Frustrating spins 1 on a 9-site fragment of the triangular lattice

All 9 sites have spin s = 1. H = Σ J Sᵢ·Sⱼ over 16 bonds:
J = 1 on 1–2, 1–3, 2–4, 2–5, 3–5, 3–6, 4–7, 5–7, 5–8, 6–8, 7–9, 8–9
J = x on 2–3, 4–5, 5–6, 7–8
As x rises from 0, bound the first point x* at which the ground state's total spin changes.

Bounds are rounded outwards (lower ones down, upper ones up), and the intercepts and slopes of the states' lines are rounded up. Percentages come from the printed bounds.

Write H = A + xB. For x ≤ 0, Lieb–Mattis applies to the sublattices {1,4,5,6,9} and {2,3,7,8}, of spins 5×1 = 5 and 4×1 = 4, so S = 1. Let E be the lowest energy with S = 1, and F that of the other 9 sectors. Certified diagonalization (0.5 s) gives, at x = 0:
S | multiplets | energy ≥ | slope ⟨B⟩ ≤
0 | 232 | −13.845 | 2.529
1 | 603 | −15.423 | 3.678
2 | 750 | −14.183 | 3.678
3 | 672 | −12.338 | 3.668
4 | 468 | −9.900 | 3.634
The 5 sectors left out have energy ≥ −6.878.

Split B into solvable pieces, with S(…) summing spins:
  S₅·S(4,6) ≥ −1×(2 + 1) = −3
  S₂·S₃ ≥ −1×(1 + 1) = −2; likewise S₇·S₈
So B ≥ −3 − 2×2 = −7. By Weyl, F ≥ −14.183 − 7x while E's state at x = 0 gives E ≤ −15.422 + 3.678x, so x* ≥ 1.239/10.678 ≥ 0.116.

E and F are concave, so they lie above their chords and below their states' lines ⟨A⟩ + x⟨B⟩. The spin holds while one of E's lines is under F's chords, and has changed once one of F's lines is under E's chords. A coarse scan first finds the spin changed at x = 1.5, so start there.
x = 1.5: E ≥ −13.149 with line −7.064 − 4.055x, and F ≥ −13.184 (S = 0) with line −7.391 − 3.861x.
  −15.422 + 3.678x minus F's chord is −1.239 at 0 and 3.279 at 1.5, so x* ≥ 1.5×1.239/4.518 ≥ 0.41.
  −7.391 − 3.861x minus E's chord is 8.032 at 0 and −0.0335 at 1.5, so x* ≤ 1.5×8.032/8.0655 ≤ 1.50.
x = 1: E ≥ −12.346 with line −13.715 + 1.371x, and F ≥ −12.097 (S = 0) with line −11.961 − 0.134x.
  [0, 1] is safe: at worst, where two of E's lines meet at 1.707/2.307, −12.700 < −12.640.
  −13.715 + 1.371x minus F's chord is −0.247 at 1 and 1.5255 at 1.5, so x* ≥ 1 + 0.5×0.247/1.7725 ≥ 1.06.
  −7.391 − 3.861x minus E's chord is 1.094 at 1 and −0.0335 at 1.5, so x* ≤ 1 + 0.5×1.094/1.1275 ≤ 1.49.
x = 1.3: E ≥ −12.477 with line −9.328 − 2.421x, and F ≥ −12.523 (S = 0) with line −9.054 − 2.667x.
  −13.715 + 1.371x minus F's chord is −0.247 at 1 and 0.5903 at 1.3, so x* ≥ 1 + 0.3×0.247/0.8373 ≥ 1.08.
  −9.054 − 2.667x minus E's chord is 0.625 at 1 and −0.0441 at 1.3, so x* ≤ 1 + 0.3×0.625/0.6691 ≤ 1.29.
x = 1.2: E ≥ −12.299 with line −10.991 − 1.089x, and F ≥ −12.295 (S = 0) with line −10.048 − 1.871x.
  −13.715 + 1.371x minus F's chord is −0.247 at 1 and 0.2252 at 1.2, so x* ≥ 1 + 0.2×0.247/0.4722 ≥ 1.10.
  −9.054 − 2.667x minus E's chord is 0.0446 at 1.2 and −0.0441 at 1.3, so x* ≤ 1.2 + 0.1×0.0446/0.0887 ≤ 1.26.
x = 1.15: E ≥ −12.262 with line −11.8182 − 0.3858x, and F ≥ −12.2118 (S = 0) with line −10.5641 − 1.4326x.
  [1, 1.15] is safe: at worst, at 1.15, −12.261 < −12.212.
  [1.15, 1.2] is safe: at worst, at 1.2, −12.297 < −12.295.
  −10.991 − 1.089x minus F's chord is −0.0028 at 1.2 and 0.1163 at 1.3, so x* ≥ 1.2 + 0.1×0.0028/0.1191 ≥ 1.202.
x = 1.23: E ≥ −12.3378 with line −10.4809 − 1.5096x, and F ≥ −12.3544 (S = 0) with line −9.7422 − 2.1236x.
  −10.991 − 1.089x minus F's chord is −0.0028 at 1.2 and 0.02393 at 1.23, so x* ≥ 1.2 + 0.03×0.0028/0.02673 ≥ 1.2031.
  −10.048 − 1.871x minus E's chord is 0.0058 at 1.2 and −0.01153 at 1.23, so x* ≤ 1.2 + 0.03×0.0058/0.01733 ≤ 1.2101.
x = 1.205: E ≥ −12.3045 with line −10.9069 − 1.1596x, and F ≥ −12.3039 (S = 0) with line −9.9975 − 1.9139x.
  [1.2, 1.205] is safe: at worst, at 1.205, −12.3042 < −12.3039.
  −10.9069 − 1.1596x minus F's chord is −0.000318 at 1.205 and 0.021192 at 1.23, so x* ≥ 1.205 + 0.025×0.000318/0.02151 ≥ 1.2053.
  −9.9975 − 1.9139x minus E's chord is 0.0007505 at 1.205 and −0.013797 at 1.23, so x* ≤ 1.205 + 0.025×0.0007505/0.0145475 ≤ 1.2063.

So 1.2053 ≤ x* ≤ 1.2063. The width is 0.083% of the lower end, and Weyl's bound reached 9.6% of that end. To first order in x, S = 0 would cross at (−13.845 + 15.423)/(3.678 − 2.529) ≈ 1.37. Classical spins start to cant near 0.719. Further diagonalization finds a ground state with S = 0 at x = 1.21, 1.5 and 2; S = 1 at x = 3, 5 and 10.